The best order of 7 unequal parallel dipoles in a linear harmonic trap

7 classical particles move on the x axis: 4 of kind A (moment q = 1, trap energy 2x²), 1 of kind B (moment q = 2, trap energy 0.5x²), 1 of kind C (moment q = 3, trap energy x²) and 1 of kind D (moment q = 3, trap energy 2x²). A pair at distance r adds qq′/r³. Find the order in the ground state, and enclose its energy E₀.

Bounds, including the cost of other orders, are rounded outwards (lower ones down, upper ones up), and the closest rival's energy down and its slack up. Percentages come from the printed bounds.

Clusters first. Write each trap energy as kx²/2. The k total 23, so Lagrange's identity bounds the trap energy below by Σ_pairs kk′r²/46, and each pair can be minimized alone.
pair | number | energy | best r | minimum
AA | 6 | (8/23)r² + 1/r³ | 1.34 | 1.0402
AB | 4 | (2/23)r² + 2/r³ | 2.03 | 0.5974
AC | 4 | (4/23)r² + 3/r³ | 1.917 | 1.0650
AD | 4 | (8/23)r² + 3/r³ | 1.669 | 1.6142
BC | 1 | (1/23)r² + 6/r³ | 2.905 | 0.6117
BD | 1 | (2/23)r² + 6/r³ | 2.529 | 0.9271
CD | 1 | (4/23)r² + 9/r³ | 2.388 | 1.6527
So E₀ ≥ 22.53. The sum of a triple's three such pair energies has the minimum (certified as below) AAA 4.120 (×4), AAB 2.548 (×6), AAC 3.754 (×6), AAD 5.310 (×6), BAC 2.394 (×4), BAD 3.392 (×4), CAD 4.822 (×4), BDC 3.582 (×1). Each pair lies in 5 triples, and dividing the total by 5 gives E₀ ≥ 26.43. The 35 clusters of 4, divided by 10, give 30.22. The 21 clusters of 5, divided by 10, give 33.97.

In a fixed order each pair energy is convex in x′ − x, so it lies above its tangent at trial positions, a constant force 3qq′/r⁴. The particles then decouple. With G the net force on one from the others, minimizing kx²/2 − Gx gives E ≥ E_trial − Σ (kx − G)²/(2k) for that whole order. Take BDAAAAC at −3.33, −1.77, −0.77, −0.04, 0.67, 1.43, 2.63. For each later particle, a row gives the distance, the pair energy and the force on that particle.
B₁ | 1.56, 1.58, 3.039 | 2.56, 0.119, 0.14 | 3.29, 0.056, 0.051 | 4, 0.031, 0.023 | 4.76, 0.019, 0.012 | 5.96, 0.028, 0.014
D₂ | 1, 3, 9 | 1.73, 0.579, 1.005 | 2.44, 0.207, 0.254 | 3.2, 0.092, 0.086 | 4.4, 0.106, 0.072
A₃ | 0.73, 2.571, 10.564 | 1.44, 0.335, 0.698 | 2.2, 0.094, 0.128 | 3.4, 0.076, 0.067
A₄ | 0.71, 2.794, 11.806 | 1.47, 0.315, 0.642 | 2.67, 0.158, 0.177
A₅ | 0.76, 2.278, 8.992 | 1.96, 0.398, 0.61
A₆ | 1.2, 1.736, 4.34
particle | G | kx | slack
B₁ | −3.279 | −3.33 | 0.0013
D₂ | −7.378 | −7.08 | 0.011
A₃ | −2.317 | −3.08 | 0.073
A₄ | −1.005 | −0.16 | 0.089
A₅ | 3.179 | 2.68 | 0.031
A₆ | 5.52 | 5.72 | 0.0050
C₇ | 5.28 | 5.26 | 0.00010
The rows' pair energies sum to 1.833 + 3.984 + 3.076 + 3.267 + 2.676 + 1.736, and the trap adds 24.904. The minimum for BDAAAAC is therefore in [41.26, 41.48].

trial for BDAAAAC | lower | upper | gap/E₀
equal spacing 1 from −3.2, matched to the equilibrium | −145 | 51 | 473%
equilibrium rounded to 0.1 | 33.4 | 41.8 | 20%
equilibrium rounded to 0.01 | 41.26 | 41.48 | 0.53%
equilibrium rounded to 0.001 | 41.47039 | 41.47126 | 0.0021%
Measured from the final upper bound, the cluster bounds leave 46%, 36%, 27% and 18%.

The closest rival, BAAAADC, taken at −2.94, −1.68, −0.91, −0.19, 0.53, 1.5, 2.98, has the unbalanced forces −0.001, −0.275, 0.36, 0.281, −0.508, 0.043, 0.079, so it can't go below its energy less its slack, 42.767 − 0.070 = 42.697. Certifying all 105 orders (up to reflection) at their equilibria, in interval arithmetic, took 0.2 s. The table has the lowest 14 and the highest two.
rank | order | spacings | E, at least
1 | BDAAAAC | 1.55, 1.01, 0.72, 0.72, 0.76, 1.20 | 41.47122
2 | BAAAADC | 1.26, 0.78, 0.72, 0.71, 0.97, 1.48 | 42.76
3 | BCAAAAD | 1.51, 1.08, 0.73, 0.71, 0.73, 1.06 | 43.13
4 | BADAAAC | 1.27, 0.98, 0.93, 0.71, 0.75, 1.20 | 44.12
5 | BAAADAC | 1.26, 0.77, 0.72, 0.92, 0.96, 1.20 | 44.64
6 | BAADAAC | 1.26, 0.77, 0.92, 0.92, 0.75, 1.20 | 45.10
7 | CBAAAAD | 1.31, 0.96, 0.73, 0.71, 0.73, 1.05 | 45.93
8 | ADAAACB | 1.01, 0.94, 0.71, 0.73, 1.08, 1.50 | 46.84
9 | AAAADCB | 0.80, 0.72, 0.71, 0.94, 1.35, 1.49 | 47.58
10 | AADAACB | 0.80, 0.93, 0.91, 0.73, 1.07, 1.50 | 48.48
11 | BAAAACD | 1.25, 0.77, 0.71, 0.70, 0.95, 1.28 | 48.56
12 | AAADACB | 0.80, 0.72, 0.91, 0.94, 1.08, 1.49 | 48.65
13 | BACAAAD | 1.24, 0.96, 0.93, 0.70, 0.72, 1.05 | 48.97
14 | CAAAABD | 1.19, 0.75, 0.70, 0.70, 0.88, 1.16 | 49.05
104 | AABCDAA | 0.75, 0.78, 1.00, 1.10, 0.88, 0.77 | 73.87
105 | AACBDAA | 0.75, 0.86, 1.00, 1.00, 0.88, 0.77 | 73.99
The first equilibrium's energy is at most 41.47123. So 41.47122 ≤ E₀ ≤ 41.47123, and the ground state is BDAAAAC. Any inequivalent order costs at least 1.2 more, about 2.9% of E₀.